The spin of six strongly repelling electrons on a seven-site cluster with 16 bonds

The seven sites have one orbital each, and the 16 bonds are 1–2–3–4–5–6, 1–4, 1–6, 1–7, 2–5, 2–6, 2–7, 3–6, 3–7, 4–6, 4–7 and 5–7. The Hamiltonian is H = −t Σ hᵢⱼ + U Σ nᵢ↑nᵢ↓, where hᵢⱼ = Σσ (c†ᵢσ cⱼσ + h.c.) hops along a bond. Here t = 1, so energies are in units of t.

This finite Hubbard model holds six electrons, and E(S) is its lowest energy with total spin S. Which spin does the ground state have at large U, and from which U on can that be proved?

Each U that suffices for the proof is rounded up, as are bounds marked ≤. Ratios come from the printed numbers.

The one-electron levels are −4.60555, 0 (four times), 2 and 2.60555. The fully polarized state fills the lowest six, for an energy of −2.6056 at any U. There is one hole, and the product of the matrix elements −t is negative around the loop through sites 1, 2 and 6, so Nagaoka's sign condition fails. Let T be the hopping, P project on states with no doubly occupied site, and Q = 1 − P. At U = ∞ only PTP is left.

S | multiplets in P | in Q | lowest of T | lowest of PTP
0 | 35 | 455 | −9.2111 | −3.2361
1 | 63 | 525 | −9.2111 | −3.3723
2 | 35 | 105 | −9.2111 | −3.3384
3 | 7 | 0 | −2.6056 | −2.6056

The triplet wins at U = ∞, and since that state feels no repulsion, its energy E* ≈ −3.3723 is an upper bound at every U. For another spin, let γ be the height of PTP above E*, and κ the depth of T below E*, so that Q(H − E*)Q ≥ U − κ. With B = QTP, the Schur complement shows that this spin lies above E* once U > κ + ‖B(PTP − E*)⁻¹B†‖, and more crudely once U > κ + ‖B‖²/γ. For S = 2 the crude value is about 5.8388 + 20.00/0.0339. Keeping all of QHQ gives the exact U at which the spin passes E*. Each value is rounded up and verified (0.2 s in all), and covers every larger U. S = 3 has no states in Q, and stays above E*.

S | κ | γ | ‖B‖² | U that suffices: crude | with the resolvent | with all of QHQ
0 | 5.8388 | 0.1362 | 32.00 | 241 | 240 | 233
2 | 5.8388 | 0.0339 | 20.00 | 596 | 589 | 582

So the ground state is a triplet for every U ≥ 582. The crude test asks for 1.02 times that, and the resolvent for 1.01 times. The triplet's own energy is lower at finite U, and an upper bound found at one U holds for all smaller U. Using it in place of E* extends the proof a step at a time.

from U | E(1) ≤ | first other spin to reach it | proved down to U
582 | −3.4200 | 2 | 242
242 | −3.4868 | 2 | 133
133 | −3.5797 | 0 | 90.9
90.9 | −3.6741 | 0 | 70.9
70.9 | −3.7573 | 0 | 59.2
59.2 | −3.8313 | 0 | 51.6
51.6 | −3.8966 | 0 | 46.3
46.3 | −3.9542 | 0 | 42.4

Together these prove S = 1 for all U ≥ 42.4, where we stop. Uncertified values of E(S) − E*, for the spins that depend on U, are:

U | S = 0 | S = 1 | S = 2
10 | −2.276 | −2.221 | −1.822
20 | −1.278 | −1.268 | −0.932
50 | −0.477 | −0.541 | −0.357
100 | −0.177 | −0.275 | −0.163
200 | −0.022 | −0.138 | −0.065
500 | 0.073 | −0.056 | −0.006
1000 | 0.104 | −0.028 | 0.014

Other electron numbers N < 7 go the same way.

N | E* | other S | κ | γ | ‖B‖² | U with the resolvent | with all of QHQ
2 | −7.7080 (S = 0) | 1 | −3.1025 | 3.1025 | 0.00 | 0 | 0
3 | −7.0043 (S = 1/2) | 3/2 | −2.3988 | 2.3988 | 0.00 | 0 | 0
4 | −5.9574 (S = 1) | 0 | 3.2537 | 0.1507 | 26.17 | 140 | 133
4 | the same | 2 | −1.3519 | 1.3519 | 0.00 | 0 | 0
5 | −4.9000 (S = 3/2) | 1/2 | 4.3111 | 0.1280 | 28.29 | 181 | 174
5 | the same | 5/2 | −0.2945 | 0.2945 | 0.00 | 0 | 0